Inner projections for two particles in a one-dimensional trap, with Rydberg-dressed repulsion

Two particles in ℝ have H = ½(p₁² + p₂² + r₁² + r₂²) + V in oscillator units, with V = 500/(64 + r⁶) at distance r. E is the second level with odd relative parity (as for polarized fermions) and an unexcited centre of mass.

Bounds are rounded outwards (lower ones down, upper ones up). Gaps come from the printed numbers.

Write the state as f(r) times the free r exp(−r²/4). On f, H = 2 + K + V, and means ⟨…⟩ have the weight r² exp(−r²/2). Here Krᵏ = k rᵏ − k(k + 1) rᵏ⁻², so Kr² = −6 + 2r², Kr³ = −12r + 3r³ and Kr⁴ = −20r² + 4r⁴. Its levels are 0, 2, 4, 6, 8, … ⟨Krᵏ⟩ = 0 and ⟨r⟩ = μ = 2√(2/π) ≈ 1.595769 give ⟨r²⟩ = 3, ⟨r³⟩ = 4μ, ⟨r⁴⟩ = 15, ⟨r⁵⟩ = 24μ, ⟨r⁶⟩ = 105, ⟨r⁷⟩ = 192μ, ⟨r⁸⟩ = 945, ⟨r⁹⟩ = 1920μ, ⟨r¹⁰⟩ = 10395, ⟨r¹¹⟩ = 23040μ, ⟨r¹²⟩ = 135135, ⟨r¹³⟩ = 322560μ and ⟨r¹⁴⟩ = 2027025.

Schwarz's inequality gives V ≥ |g⟩⟨g|/⟨g²/V⟩ for any g. Choosing g = (K − ε)f makes this weaker repulsion solvable: it lifts as many of K's levels above ε as the quadratic form G = ⟨fg⟩ + ⟨g²/V⟩ has negative directions. Try f = 1 − (1/3)r², with Kf = 2 − (2/3)r² and 1/V = (64 + r⁶)/500:
⟨f²⟩ = ⟨1 − (2/3)r² + (1/9)r⁴⟩ = 1 − 2 + 5/3 = 2/3
⟨(64 + r⁶)f²⟩ = ⟨64 − (128/3)r² + (64/9)r⁴ + r⁶ − (2/3)r⁸ + (1/9)r¹⁰⟩ = 2018/3.
So G = (1009/750)(ε − 2)² − (2/3)(ε − 2), negative from 2.000 to 2.496. Hence E − 2 ≥ 2.495.

At ε = 4.6, two of three levels must be lifted:
f = 1 − 0.4371r² + 0.1054r³ − 0.0003989r⁴
g ≈ −1.9774 − 1.2648r + 1.14444r² − 0.16864r³ + 0.00023934r⁴ (used unrounded)
⟨fg⟩ ≈ −0.7700
⟨g²/V⟩ ≈ 0.5061;
f = 1 − 5.798r² + 6.112r³ − 1.377r⁴
g = 30.188 − 73.344r + 42.6148r² − 9.7792r³ + 0.8262r⁴
⟨fg⟩ ≈ −23.649
⟨g²/V⟩ ≈ 23.563.
G ≈ [[−0.2639, −0.000154], [−0.000154, −0.086]] is negative definite, so E − 2 ≥ 4.6. Bazley's projection on 2, 3, 4, 8 and 16 of K's eigenfunctions gives 4.000, 4.195, 4.522, 4.777 and 4.78792.

Building f from the first n of 1, r², r³, …, with Rayleigh–Ritz in the same, encloses E − 2. Gaps are relative to V's shift of this level, about 2.79.
n | lower | upper | gap | time
3 | 3.99 | 5.79 | 65% | 10 ms
4 | 4.60 | 4.87 | 9.7% | 20 ms
6 | 4.769 | 4.790 | 0.75% | 20 ms
8 | 4.7815 | 4.7886 | 0.25% | 30 ms
12 | 4.78763 | 4.78818 | 0.020% | 70 ms
16 | 4.788121 | 4.788167 | 0.0016% | 0.13 s
24 | 4.78816466 | 4.78816536 | 2.5×10⁻⁵% | 0.26 s
So 6.78816466 ≤ E ≤ 6.78816536.